Raising a lower bound a few operators at a time: 7 electrons in 6 orbitals of the methylthiyl radical with its C–H5 bond stretched to 1.55 Å

The methylthiyl radical (CH₃S, SMILES C[S]), with its C–H5 bond stretched from 1.09 to 1.55 Å. Bond lengths in Å: C–S 1.79. We keep 7 electrons in 6 localized ROHF/cc-pVDZ orbitals of the doublet, and freeze the other 18. Filled in the mean field: 1 = s(S), 2 = σ(C–S), 3 = σ(C–H5). Half filled: 4 = p(S). Empty: 5 = σ*(C–S), 6 = σ*(C–H5).

Let a_p and b_p remove an up and a down electron from orbital p, and E_pq = a_p†a_q + b_p†b_q. Then H = Σ h_pq E_pq + ½ Σ (pq|rs) (E_pq E_rs − δ_qr E_ps) is defined by these rounded integrals, with h_pq = h_qp and (pq|rs) = (qp|rs) = (rs|pq). Any others are set to zero. That can drop small repulsion integrals, apart from their mean field, which we add to h. With that and the rounding, this H is only a model of the active space. Energies are in millihartree.
h11 = −2847, h22 = −3113, h33 = −2341, h44 = −2464, h55 = −2318, h66 = −1984, h12 = −232, h13 = 24, h15 = 163, h16 = 9, h23 = −103, h25 = 27, h26 = −37, h35 = −87, h36 = −272, h56 = −24
(11|11) = 556, (11|22) = 364, (11|33) = 198, (11|44) = 467, (11|55) = 377, (11|66) = 206, (22|22) = 625, (22|33) = 344, (22|44) = 389, (22|55) = 528, (22|66) = 368, (33|33) = 549, (33|44) = 218, (33|55) = 339, (33|66) = 529, (44|44) = 468, (44|55) = 373, (44|66) = 226, (55|55) = 501, (55|66) = 366, (66|66) = 551
(12|12) = 20, (14|14) = 95, (15|15) = 47, (23|23) = 13, (24|24) = 21, (25|25) = 127, (26|26) = 15, (35|35) = 14, (36|36) = 156, (45|45) = 20, (56|56) = 19
(11|12) = −8, (11|15) = 34, (11|16) = 8, (11|25) = −92, (11|35) = 18, (11|36) = 29, (22|12) = 39, (22|13) = −8, (22|15) = −69, (22|23) = 12, (22|25) = 38, (22|35) = 23, (22|36) = 96, (33|15) = −34, (33|16) = −9, (33|23) = 22, (33|25) = 82, (33|26) = 23, (44|12) = 19, (44|15) = −14, (44|25) = −72, (44|35) = 16, (44|36) = 35, (55|12) = 18, (55|15) = −42, (55|23) = 9, (55|25) = 46, (55|35) = 15, (55|36) = 101, (66|15) = −37, (66|16) = −8, (66|23) = 17, (66|25) = 97, (66|26) = 18
(12|15) = −27, (12|25) = −15, (14|24) = 20, (14|45) = −18, (15|25) = −12, (15|36) = −13, (23|25) = 12, (23|26) = 13, (23|35) = 10, (23|36) = 9, (23|56) = 13, (24|45) = −19, (25|36) = 46, (26|35) = 11, (26|56) = 15, (35|56) = 14

E₀ is the lowest energy of this finite-basis H for 7 electrons with total spin 1/2. ⟨H⟩ is linear in the moments γ_pq = ⟨E_pq⟩ and Γ(pq|rs) = ⟨E_pq E_rs⟩ − δ_qr γ_ps, the spin-free one- and two-electron reduced density matrices (RDMs). As H is real, we can take the state to be real, with γ_pq = γ_qp and Γ(pq|rs) = Γ(rs|pq) = Γ(qp|sr). Minimizing ⟨H⟩ over all values of the moments that meet a chosen set of necessary conditions is a semidefinite program, and gives a lower bound (the variational 2-RDM method, or bootstrap).

Our operators are the excitations E_pq, the triplet excitations M_pq = √6 b_p†a_q, the singlet pairs S_pq = b_q a_p + b_p a_q, the triplet pairs T_pq = √6 a_q a_p, the hole pairs S† and T†, and c_p = √2 a_p and c†. The square roots only clear fractions. Averaging a state over all directions of its spin leaves γ and Γ unchanged, so we always do so, for trial states too. Then γ and Γ determine the averages of our operators' products. Normal ordering gives
⟨E_pq†E_rs⟩ = δ_pr γ_qs + Γ(qp|rs)
⟨M_pq†M_rs⟩ = 3δ_pr γ_qs − Γ(qp|rs) − 2Γ(qs|rp)
⟨S_pq†S_rs⟩ = Γ(pr|qs) + Γ(ps|qr)
⟨T_pq†T_rs⟩ = Γ(pr|qs) − Γ(ps|qr)

The N-representability conditions that we impose are:
- Sum rules, two for the number of electrons and one for the total spin: Σ γ_pp = 7, Σ_r Γ(pq|rr) = 6γ_pq and Σ Γ(pq|qp) = −12.
- Box bounds: 0 ≤ γ_pp ≤ 2, 0 ≤ Γ(pp|qq) ≤ 4, and any other γ is within ±1 and Γ within ±2.
- ⟨A†A⟩ ≥ 0 for each single operator A above.
- The square O†O has ⟨O†O⟩ ≥ 0 for every real combination O of the operators in a chosen basis, so that their moment matrix ⟨A†B⟩ is positive semidefinite. It has a block for each type of operator, and the constant 1 counts as type E. Complete blocks give the P (S, T), Q (S†, T†) and G (E, M) conditions.

This H is small enough to diagonalize, so we do that first. To make a trial state, we take the main kets of the exact lowest state, and optimize and round their amplitudes. This trial state, which we don't normalize, gives an upper bound. In its kets, pq creates the singlet pair a_p†b_q† + a_q†b_p†, pp creates a_p†b_p†, and a lone p creates a_p†.
ψ = 200|11 22 33 4⟩ − 35|11 22 66 4⟩ − 19|11 33 55 4⟩ − 6|11 33 45 2⟩ − 5|22 33 55 4⟩ + 4|11 55 66 4⟩ − 4|12 33 55 4⟩ + 3|11 23 56 4⟩ − 3|11 25 36 4⟩ + 3|14 22 33 5⟩ − 2|11 23 66 4⟩ − 2|11 25 33 4⟩ + 2|15 22 36 4⟩ − |11 33 66 4⟩ + |12 55 66 4⟩
Its energy is U ≈ −11792.378, and its correlation energy, counted from its first ket, is 46. The orbitals hold 2.00, 1.98, 1.94, 1.00, 0.03 and 0.06 electrons, each rounded separately. By the gap we mean U minus the lower bound, and by a gain or loss a rise or fall of the lower bound. We also solve with complete blocks beforehand, and use that bound and E₀ to judge our progress and decide when to stop.

We start from 36 operators, and add 15 by a quick search that, after each solve, takes the candidate with the highest estimated gain per operator. That gives this basis:
Complete blocks: S†, T†
Block E: E15, E25, E26, E33, E35, E36, E44, E52, E55, E56, E63, E65, E66
Block T: T35, T36
The bound is then −11830.3.

At each step we look for single operators or small groups that would rule out the current minimizer, and shortlist them, mainly by cheap estimates that use ψ. We try each candidate by solving again, and keep the one that raises the bound most per operator. Those that we show or work through are picked afterwards: the winner, and a sample that favours large gains and violations. Choices are made before rounding, and ties or very near ties are broken arbitrarily. Gains, losses and computed bounds follow from the rounded gaps, so a very small gain or loss shows as zero. Moments, matrix entries, weights and other diagnostics are each rounded from unrounded values, so they can disagree in the last digits, or show as zero when small. Numbers are computed in floating point unless they are called proved. Proved bounds are rounded outwards, and the windows between them come from the printed numbers, as do percentages. By the minimizer we mean the optimal moments, taken near their analytic centre if they aren't unique.

In tables, O combines the new operators, and perhaps some already in the basis, so that its square has a negative average at the minimizer.

Steps 1 to 3, showing only what we keep:
step | gap | add | O | ⟨O†O⟩ | in ψ | gain
1 | 37.9 | 1 | E66 + 0.5 E33 − 0.4 E55 − 1.1 | −0.068 | 0.042 | 11.1
2 | 26.76 | E51 | E36 + 0.7 E25 + 0.2 E63 + 0.16 E52 − 0.1 E51 | −0.022 | 0.015 | 3.62
3 | 23.14 | E62 | E35 + 0.1 E62 | −0.021 | 0.020 | 1.41

The dual solution is a certificate: it writes ⟨H⟩ as the bound plus nonnegative terms, such as weighted squares. A term's slack is its value in ψ, so the slacks add up to the gap and show where the bound, or ψ, falls short. In a tight certificate, an operator's square can therefore have a large weight only if the operator nearly annihilates ψ. A certificate's split into squares isn't unique, so squares that we quote in different places can come from different splits.

Step 4. The gap is 21.73. We try 25 candidates, and show 7.
Slack in each block or other part of the certificate, leaving out any that rounds to zero: single operators 2.5, E 5.6, S† 9.9, T 0.2, T† 3.5.
Terms with most slack, taking at most one from each block: the square of S11† + 0.93 S22† + 0.64 S44† + 0.56 S33† + … with weight 41 has 3.6; the square of E25 + 0.61 E36 − 0.35 E44 − 0.3 E15 + … with weight 137 has 2.8; the square of T26† + 0.59 T16† + 0.44 T36† + 0.39 T23† + … with weight 32 has 1.5.
The off-diagonal moments that lower the minimizer's energy most, relative to ψ, are Γ(25|25) = −0.29 (−0.19 in ψ; coefficient 127 in ⟨H⟩, counting every term with this moment), γ12 = 0.019 (0.005 in ψ; coefficient −464 in ⟨H⟩), Γ(24|45) = 0.19 (0.04 in ψ; coefficient −38 in ⟨H⟩) and Γ(11|25) = 0.047 (0.017 in ψ; coefficient −184 in ⟨H⟩).
add | O | ⟨O†O⟩ | in ψ | gain
E13 | E13 + 0.8 E36 − 0.7 E56 + 0.2 E63 | −0.037 | 0.036 | 1.32
E16 | E16 + 0.6 E55 − 0.6 E66 | −0.23 | 0.058 | 1.30
E21 | E36 + 0.2 E21 + 0.2 E63 + 0.15 E35 + 0.05 E52 − 0.03 E51 | −0.0010 | 0.0035 | 0.66
M16, M66 | M16 + 0.9 M66 | −0.56 | 0.008 | 0.86
M22, M33 | M22 + M33 | −0.13 | 0.013 | 1.03
S24, S45 | S45 − 0.2 S24 | −0.045 | 0.034 | 1.23
T26 | T36 − 0.9 T35 − 0.5 T26 | −0.047 | 0.055 | 0.38
We keep E13, which moves an electron from σ(C–H5) to s(S). Since E13 puts an electron into the nearly full s(S), it nearly annihilates ψ, and its square averages to only 0.0026 there. The new certificate has E13 in the square of E36 − 0.85 E25 + 0.72 E13 + 0.28 + …, with weight 40, and its cross terms with E13 supply 16 of the coefficient 48 of γ13 in ⟨H⟩.

Step 5. The gap is 20.41. We try 23 candidates.
As a check, we then solve for each operator not yet in block E, with these gains: E11 → 0.72; E12 → 1.04; E14 → 0.00; E16 → 0.52; E21 → 0.70; E22 → 0.72; E23 → 0.25; E24 → 0.00; E31 → 0.36; E32 → 0.56; E34 → 0.00; E41 → 0.00; E42 → 0.00; E43 → 0.00; E45 → 0.00; E46 → 0.00; E53 → 0.75; E54 → 0.00; E61 → 0.20; E64 → 0.00.
And for each not yet in block T: T12 → 0.00; T13 → 0.02; T14 → 0.00; T15 → 0.03; T16 → 0.08; T23 → 0.02; T24 → 0.00; T25 → 0.21; T26 → 0.36; T34 → 0.00; T45 → 0.00; T46 → 0.00; T56 → 0.02.
The best of these is also the best of our candidates. We keep E12, which moves an electron from σ(C–S) to s(S). Since E12 puts an electron into the nearly full s(S), it nearly annihilates ψ, and its square averages to only 0.0036 there. The new certificate has E12 in the square of E25 + 0.6 E12 − 0.58 E44 − 0.32 E15 + …, with weight 104, and its cross terms with E12 supply −40 of the coefficient −54 of Γ(12|51) in ⟨H⟩.

Step 6. The gap is 19.37. We try 22 candidates, and show 10.
The minimizer has Γ(35|63) = −0.010 (0.001 in ψ; coefficient 0 in ⟨H⟩) and Γ(36|63) = 0.007 (0.001 in ψ; coefficient 156 in ⟨H⟩). For A = T36, B = T35 and C = T23,
⟨A†A⟩ = Γ(33|66) − Γ(36|63) = 0.00472
⟨A†B⟩ = Γ(33|56) − Γ(35|63) = 0.0161, ⟨B†B⟩ = Γ(33|55) − Γ(35|53) = 0.0548
⟨A†C⟩ = Γ(23|36) − Γ(26|33) = 0.048, ⟨B†C⟩ = Γ(23|35) − Γ(25|33) = −0.04, ⟨C†C⟩ = Γ(22|33) − Γ(23|32) = 5.67
So O = A − 0.3B − 0.01C has ⟨O†O⟩ = −0.00064, against 0.010 in ψ.
Adding T23 gains 0.02.
Other candidates:
add | O | ⟨O†O⟩ | in ψ | gain
E11 | E36 − 0.3 E11 + 0.2 E63 + 0.05 E52 − 0.02 E51 + 0.6 | −0.0024 | 0.0027 | 0.88
E16 | E16 + 0.5 E44 − 0.5 E66 − 0.26 E33 | −0.033 | 0.0084 | 0.35
E22 | E36 + 0.4 E55 + 0.36 E22 + 0.2 E63 + 0.06 E52 − 0.7 | −0.0030 | 0.0045 | 0.88
E23 | E56 + 0.8 E23 | −0.012 | 0.040 | 0.16
E32 | E65 + 0.5 E32 | −0.028 | 0.018 | 0.53
E53 | E26 + 0.1 E53 | −0.0086 | 0.020 | 0.71
M25, M52, M63 | M25 − 0.1 M52 − 0.1 M63 | −0.068 | 0.048 | 1.96
S22, S44, S55 | S55 + 0.8 S44 + 0.1 S22 | −0.41 | 0.006 | 0.96
S44, S55 | S55 + 0.9 S44 | −0.39 | 0.042 | 0.54
We keep E11, which counts the electrons in s(S).

Step 7. The gap is 18.49. We try 20 candidates, and show 9.
(a) The minimizer has Γ(26|35) = −0.19 (0.00 in ψ; coefficient 22 in ⟨H⟩) and Γ(25|25) = −0.26 (−0.19 in ψ; coefficient 127 in ⟨H⟩). For A = M25, B = M52 and C = M63,
⟨A†A⟩ = 3γ55 − 2Γ(22|55) − Γ(25|52) = 0.061
⟨A†B⟩ = −3Γ(25|25) = 0.78, ⟨B†B⟩ = 3γ22 − 2Γ(22|55) − Γ(25|52) = 5.85
⟨A†C⟩ = −Γ(25|36) − 2Γ(26|35) = 0.50, ⟨B†C⟩ = −2Γ(23|65) − Γ(25|63) = 0.07, ⟨C†C⟩ = 3γ33 − 2Γ(33|66) − Γ(36|63) = 5.75
So O = A − 0.1B − 0.1C has ⟨O†O⟩ = −0.078, against 0.048 in ψ.
Adding M25, M52 and M63 gains 2.37.
(b) The minimizer has Γ(23|32) = −1.866 (−1.91 in ψ; coefficient 13 in ⟨H⟩), γ22 = 1.964, γ33 = 1.927, Γ(22|22) = 1.964, Γ(22|33) = 3.81 and Γ(33|33) = 1.927. For O = M22 + M33,
⟨O†O⟩ = [3γ22 − 3Γ(22|22)] + [3γ33 − 3Γ(33|33)] − 2[Γ(22|33) + 2Γ(23|32)] = 0.000 + 0.000 − 0.156 = −0.156, against 0.013 in ψ.
Adding M22 and M33 gains 1.40.
Gains from other candidates: E23 → 0.22; E31 → 0.09; E32 → 0.61; E53 → 0.91; M22, M33 and M55 → 2.35; S44 and S55 → 0.65; T26 → 0.44.
We keep E53, which moves an electron from σ(C–H5) to σ*(C–S).

Step 8. The gap is 17.58. We try 19 candidates, and show 5.
Gains from some candidates: E32 → 0.61; M22 and M33 → 0.86; M22, M33 and M55 → 1.85; M25, M52 and M63 → 1.97; T26 → 0.40.
A larger group can help where its members can't. So when progress is slow, we may also add many of a block's operators at once, and repeatedly drop those that the certificate needs least. Of the groups along the way that are small enough for one step (never over 14) and keep over 15% of the gain that the pruning starts with, we take the one that gains most per operator. Blocks that are hardly violated or lack fewer than four operators are left out. A dash means that the operators added gain too little to be worth pruning, or that pruning left no such group.
block | lowest eigenvalue if complete | missing operators | gain from all | group left by pruning | its gain | per operator
E | −0.14 | 17 | 3.12 | E22, E23, E32, E42, E45, E54 | 2.29 | 0.38
M | −0.17 | 36 | 10.28 | M25, M36, M44, M52, M63 | 4.88 | 0.98
S | −0.28 | 21 | 6.70 | S11, S12, S22, S24, S33, S45, S55, S66 | 3.85 | 0.48
T | −0.045 | 13 | 1.09 | – | – | –
We keep M25, M36, M44, M52 and M63.

Step 9. The gap is 12.70. We try 30 candidates, and show 9.
Slack by part: single operators 1.6, E 3.5, M 1.0, S† 5.0, T 0.2, T† 1.4.
Terms with most slack: the square of S11† + 0.62 S44† + 0.36 S33† + 0.15 S22† + … with weight 67 has 2.6; the square of E25 + 0.72 E36 − 0.63 E44 + 1.94 + … with weight 71 has 1.7; the square of M25 − 0.11 M52 + 0.1 M36 + 0.07 M44 + … with weight 77 has 0.9.
Off the diagonal, the energy is lowered most by γ12 = 0.014 (0.005 in ψ; coefficient −464 in ⟨H⟩), Γ(15|15) = −0.12 (−0.05 in ψ; coefficient 47 in ⟨H⟩) and Γ(25|36) = −0.13 (−0.09 in ψ; coefficient 92 in ⟨H⟩).
The minimizer has Γ(36|36) = −0.354 (−0.338 in ψ; coefficient 156 in ⟨H⟩) and Γ(33|56) = 0.010 (−0.001 in ψ; coefficient 0 in ⟨H⟩). For A = M36, B = M35, C = M63 and D = M52,
⟨A†A⟩ = 3γ66 − 2Γ(33|66) − Γ(36|63) = 0.2033
⟨A†B⟩ = 3γ56 − 2Γ(33|56) − Γ(35|63) = −0.0177, ⟨B†B⟩ = 3γ55 − 2Γ(33|55) − Γ(35|53) = 0.037
⟨A†C⟩ = −3Γ(36|36) = 1.0620, ⟨B†C⟩ = −3Γ(35|36) = −0.020, ⟨C†C⟩ = 3γ33 − 2Γ(33|66) − Γ(36|63) = 5.771
⟨A†D⟩ = −Γ(25|36) − 2Γ(26|35) = 0.222, ⟨B†D⟩ = −3Γ(25|35) = −0.05, ⟨C†D⟩ = −2Γ(23|65) − Γ(25|63) = 0.07, ⟨D†D⟩ = 3γ22 − 2Γ(22|55) − Γ(25|52) = 5.89
So O = A + 0.3B − 0.18C − 0.03D has ⟨O†O⟩ = −0.0035, against 0.0026 in ψ.
Adding M35 gains 0.03.
Other candidates:
add | O | ⟨O†O⟩ | in ψ | gain
E32 | E65 + 0.5 E32 | −0.028 | 0.018 | 1.10
E45, E54 | E45 + 0.1 E54 | −0.017 | 0.024 | 0.32
M15 | M15 − M36 + 0.2 M63 + 0.07 M52 | −0.015 | 0.017 | 0.16
M33 | M33 − 0.8 M25 + 0.1 M52 | −0.061 | 0.017 | 0.19
M56 | M56 − 0.5 M44 | −0.84 | 0.93 | 0.06
M65 | M65 − 0.5 M44 | −1.0 | 0.82 | 0.07
M66 | M25 − 0.9 M66 + 0.1 M44 − 0.1 M52 | −0.032 | 0.027 | 0.12
S44, S55 | S44 + S55 | −0.42 | 0.042 | 0.55
We keep E32, which moves an electron from σ(C–S) to σ(C–H5).

Step 10. The gap is 11.60. We try 30 candidates, and show 8.
The minimizer has Γ(45|64) = −0.94 (0.00 in ψ; coefficient 0 in ⟨H⟩), γ55 = 0.03, γ56 = 0.00, γ66 = 0.07, Γ(45|54) = −0.03 and Γ(46|64) = −0.07. For O = E45 + E46,
⟨O†O⟩ = [γ55 + Γ(45|54)] + [γ66 + Γ(46|64)] + 2[γ56 + Γ(45|64)] = 0.00 + 0.00 − 1.88 = −1.88, against 0.05 in ψ.
Adding E45 and E46 gains 0.05, though neither helps alone. The new minimizer satisfies this square mainly by moving Γ(45|64) from −0.94 to 0.00.
Other candidates:
add | O | ⟨O†O⟩ | in ψ | gain
E23 | E23 + 0.6 E56 + 0.5 E26 − 0.4 E32 | −0.013 | 0.027 | 1.19
M33 | M33 − 0.8 M25 + 0.1 M52 − 0.08 M44 | −0.016 | 0.026 | 0.07
M56 | M56 − 0.5 M44 | −1.0 | 0.93 | 0.05
M65 | M65 − 0.5 M44 | −1.1 | 0.82 | 0.06
S22, S44, S55 | S55 + 0.9 S44 + 0.1 S22 | −0.40 | 0.006 | 0.67
S44, S55 | S44 + S55 | −0.40 | 0.042 | 0.53
T26 | T36 − 0.5 T35 − 0.3 T26 | −0.015 | 0.017 | 0.23
We keep E23, which moves an electron from σ(C–H5) to σ(C–S).

Step 11. The gap is 10.41. We try 29 candidates, and show 10.
The minimizer has Γ(13|66) = −0.009 (0.000 in ψ; coefficient 0 in ⟨H⟩) and Γ(36|63) = 0.0032 (0.0014 in ψ; coefficient 156 in ⟨H⟩). For A = T36 and B = T16,
⟨A†A⟩ = Γ(33|66) − Γ(36|63) = 0.0001
⟨A†B⟩ = Γ(13|66) − Γ(16|63) = −0.0140, ⟨B†B⟩ = Γ(11|66) − Γ(16|61) = 0.20
So O = A + 0.1B has ⟨O†O⟩ = −0.00070, against 0.0039 in ψ.
Adding T16 gains 0.03.
Other candidates:
add | O | ⟨O†O⟩ | in ψ | gain
E16 | E16 + 0.6 E44 − 0.3 E11 | −0.021 | 0.0006 | 0.15
E42, E45 | E45 − 0.1 E42 | −0.013 | 0.014 | 0.34
M11 | M25 + 0.8 M11 − 0.1 M52 + 0.07 M44 − 0.03 M63 | −0.0065 | 0.011 | 0.09
M13 | M25 − 0.3 M13 − 0.1 M52 + 0.07 M44 − 0.03 M63 | −0.0021 | 0.010 | 0.05
M51 | M25 − 0.1 M52 + 0.07 M44 + 0.04 M51 − 0.03 M63 | −0.0091 | 0.0093 | 0.59
M56 | M56 − 0.5 M44 | −1.0 | 0.93 | 0.03
M66 | M25 − 0.9 M66 − 0.2 M36 + 0.1 M44 − 0.1 M52 | −0.0070 | 0.028 | 0.01
S44, S55 | S44 + S55 | −0.40 | 0.042 | 0.57
T26 | T36 − 0.3 T35 − 0.2 T26 | −0.0026 | 0.0069 | 0.03
We keep M51, which moves an electron from s(S) to σ*(C–S) and flips its spin.

Step 12. The gap is 9.82. We try 31 candidates, and show 11.
(a) The minimizer has Γ(45|64) = −0.94 (0.00 in ψ; coefficient 0 in ⟨H⟩), γ44 = 1.01, γ66 = 0.07, Γ(44|44) = 0.02, Γ(44|56) = 0.00, Γ(55|66) = 0.03 and Γ(56|65) = 0.00. For O = M56 − 0.5 M44,
⟨O†O⟩ = [3γ66 − 2Γ(55|66) − Γ(56|65)] + 0.25[3γ44 − 3Γ(44|44)] + [Γ(44|56) + 2Γ(45|64)] = 0.15 + 0.74 − 1.88 = −0.99, against 0.93 in ψ.
Adding M56 gains 0.02. The new minimizer satisfies this square mainly by moving Γ(45|64) from −0.94 to −0.05.
(b) The minimizer has γ55 = 0.03. For O = M65 − 0.5 M44,
⟨O†O⟩ = [3γ55 − 2Γ(55|66) − Γ(56|65)] + 0.25[3γ44 − 3Γ(44|44)] + [Γ(44|56) + 2Γ(45|64)] = 0.03 + 0.74 − 1.88 = −1.11, against 0.82 in ψ.
Adding M65 gains 0.02. The new minimizer satisfies this square mainly by moving Γ(45|64) from −0.94 to 0.03.
(c) The minimizer has Γ(15|15) = −0.11 (−0.05 in ψ; coefficient 47 in ⟨H⟩). For A = M15 and B = M51,
⟨A†A⟩ = 3γ55 − 2Γ(11|55) − Γ(15|51) = 0.009
⟨A†B⟩ = −3Γ(15|15) = 0.34, ⟨B†B⟩ = 3γ11 − 2Γ(11|55) − Γ(15|51) = 5.90
So O = A − 0.06B has ⟨O†O⟩ = −0.011, against 0.011 in ψ.
Adding M15 gains 0.75.
Gains from other candidates: E42 and E45 → 0.33; E45 and E54 → 0.32; E61 → 0.10; M13 → 0.05; M55 → 0.19; M56 and M65 → 0.05; S44 and S55 → 0.59; T45 and T46 → 0.02.
We keep M15, which moves an electron from σ*(C–S) to s(S) and flips its spin.

Step 13. The gap is 9.07. We try 30 candidates, and show 8.
Slack by part: single operators 1.7, E 2.7, M 0.8, S† 3.3, T 0.1, T† 0.5.
Terms with most slack: the square of S44† + 0.88 S11† + 0.53 S33† + 0.24 S22† + … with weight 36 has 1.8; the square of E26 + 0.93 E35 + 0.8 E65 − 1.97 + … with weight 18 has 1.0.
(a) The minimizer has Γ(45|64) = −0.94 (0.00 in ψ; coefficient 0 in ⟨H⟩), γ44 = 1.01, γ66 = 0.07, Γ(44|44) = 0.03, Γ(44|56) = 0.00, Γ(55|66) = 0.03 and Γ(56|65) = 0.00. For O = M56 − 0.5 M44,
⟨O†O⟩ = [3γ66 − 2Γ(55|66) − Γ(56|65)] + 0.25[3γ44 − 3Γ(44|44)] + [Γ(44|56) + 2Γ(45|64)] = 0.15 + 0.74 − 1.88 = −0.99, against 0.93 in ψ.
Adding M56 gains 0.05. The new minimizer satisfies this square mainly by moving Γ(45|64) from −0.94 to −0.04.
(b) The minimizer has γ55 = 0.03, γ56 = 0.00, Γ(44|55) = 0.04, Γ(44|66) = 0.07, Γ(45|54) = −0.03 and Γ(46|64) = −0.07. For O = M45 − M46,
⟨O†O⟩ = [3γ55 − 2Γ(44|55) − Γ(45|54)] + [3γ66 − 2Γ(44|66) − Γ(46|64)] − 2[3γ56 − 2Γ(44|56) − Γ(45|64)] = 0.04 + 0.14 − 1.88 = −1.70, against 0.13 in ψ.
Adding M45 and M46 gains 0.04, though neither helps alone. The new minimizer satisfies this square mainly by moving Γ(45|64) from −0.94 to −0.07.
(c) The minimizer has Γ(45|45) = −0.14 (0.00 in ψ; coefficient 20 in ⟨H⟩) and Γ(55|55) = 0.03. For O = S44 + S55,
⟨O†O⟩ = 2Γ(44|44) + 2Γ(55|55) + 4Γ(45|45) = 0.06 + 0.06 − 0.56 = −0.44, against 0.042 in ψ.
Adding S44 and S55 gains 0.74.
Gains from other candidates: E45 and E54 → 0.39; M33 → 0.07; M65 → 0.07; S45 and S46 → 0.04; T45 and T46 → 0.04.
We keep S44 and S55.

Step 14. The gap is 8.33. We try 32 candidates, and show 8.
Off the diagonal, the energy is lowered most by Γ(25|36) = −0.12 (−0.09 in ψ; coefficient 92 in ⟨H⟩), γ12 = 0.011 (0.005 in ψ; coefficient −464 in ⟨H⟩), Γ(15|15) = −0.10 (−0.05 in ψ; coefficient 47 in ⟨H⟩) and γ15 = −0.020 (−0.014 in ψ; coefficient 326 in ⟨H⟩).
add | O | ⟨O†O⟩ | in ψ | gain
E16 | E16 + 0.6 E56 + 0.3 E23 | −0.034 | 0.017 | 0.24
E31 | E65 + 0.7 E32 + 0.5 E13 − 0.3 E23 − 0.3 E31 | −0.0022 | 0.030 | 0.28
M12 | M12 − 0.6 M36 + 0.1 M63 | −0.0043 | 0.0063 | 0.02
M55 | M55 + 0.8 M36 − 0.15 M63 | −0.022 | 0.017 | 0.10
M56 | M56 − 0.5 M44 | −1.0 | 0.93 | 0.04
S22 | S55 + 0.8 S44 + 0.1 S22 | −0.033 | 0.0058 | 0.12
S33 | S44 + 0.9 S55 + 0.04 S33 | −0.0069 | 0.040 | 0.02
T25 | T25 − 0.2 T35 | −0.0015 | 0.015 | 0.02
We keep E31, which moves an electron from s(S) to σ(C–H5).

Step 15. The gap is 8.05. We try 31 candidates, and show 7.
add | O | ⟨O†O⟩ | in ψ | gain
E42, E45 | E45 − 0.1 E42 | −0.012 | 0.014 | 0.32
M55 | M55 + 0.9 M36 − 0.15 M63 | −0.024 | 0.017 | 0.13
M65 | M65 − 0.5 M44 | −1.1 | 0.82 | 0.04
S22 | S55 + 0.8 S44 + 0.1 S22 | −0.032 | 0.0058 | 0.13
S22, S33, S66 | S66 + 0.9 S55 + 0.2 S33 + 0.1 S22 | −0.16 | 0.009 | 0.80
S22, S36 | S36 + 0.8 S55 + 0.1 S22 | −0.037 | 0.011 | 0.21
T45, T46 | T45 − T46 | −1.7 | 0.13 | 0.03
We keep S22, S33 and S66. To see why S55 and S22 go together, note that S55|11 33 55 4⟩ = S22|11 22 33 4⟩. These kets have amplitudes −19 and 200 in ψ, so they cancel in S55 + 0.095 S22. Its square averages to 0.0057 in ψ, against 0.042 for S55 alone. The new certificate has S22 in the square of S66 + 0.77 S55 + 0.3 S44 + 0.12 S22 + …, with weight 10, and its cross terms with S22 supply 4.6 of the coefficient 15 of Γ(26|26) in ⟨H⟩.

With 22 operators added, the bound is −11799.63 and the gap is 7.25. We stop here to keep the program small.

Gains from completing one block: E → 0.60; M → 2.90; S → 1.09; T → 0.55.
Completing every block, which gives all of P, Q and G, would leave a gap of 3.67. Adding the T1 and T2 conditions as well, ⟨O†O + OO†⟩ ≥ 0 for every cubic O, would leave 0.666.

To see which of the first 14 choices still matter, we take each out of the final basis in turn:
operators | gain when added | loss if removed now
1 | 11.1 | 4.54
E51 | 3.62 | 2.16
E62 | 1.41 | 0.49
E13 | 1.32 | 1.29
E12 | 1.04 | 0.41
E11 | 0.88 | 2.19
E53 | 0.91 | 0.25
M25, M36, M44, M52, M63 | 4.88 | 6.67
E32 | 1.10 | 1.19
E23 | 1.19 | 1.21
M51 | 0.59 | 1.35
M15 | 0.75 | 0.96
S44, S55 | 0.74 | 1.47
E31 | 0.28 | 0.22

The sum-of-squares certificate for the conditions that we chose, rounded to rational numbers and verified in exact arithmetic, proves E₀ ≥ −11799.63. These are some of its main squares:
weight | operator | slack
259 | E36 − 0.34 E33 − 0.33 E66 + 1.23 + … | 0.4
223 | E25 − 0.46 E44 − 0.36 E11 + 0.85 + … | 0.4
141 | E66 + 0.99 E33 + 0.44 E44 − 3.08 + … | 0.4
109 | M25 + 0.41 M15 − 0.09 M52 + 0.07 M44 + … | 0.4
33 | S33† − 0.62 S16† + 0.22 S22† + 0.19 S66† + … | 0.2
14 | M36 − 0.18 M63 + … | 0.03
The sum E33 + E66 counts the electrons in σ(C–H5) and σ*(C–H5) together, and that number fluctuates much less than its parts: its variance is 0.0003 in ψ, against 0.12 for E33 alone.

With the trial state, we have proved −11799.63 ≤ E₀ ≤ −11792.37, a window of 7.26, or 16% of ψ's correlation energy. Our earlier diagonalization gave E₀ ≈ −11792.86, so the lower bound is off by 6.77 and the upper by 0.49.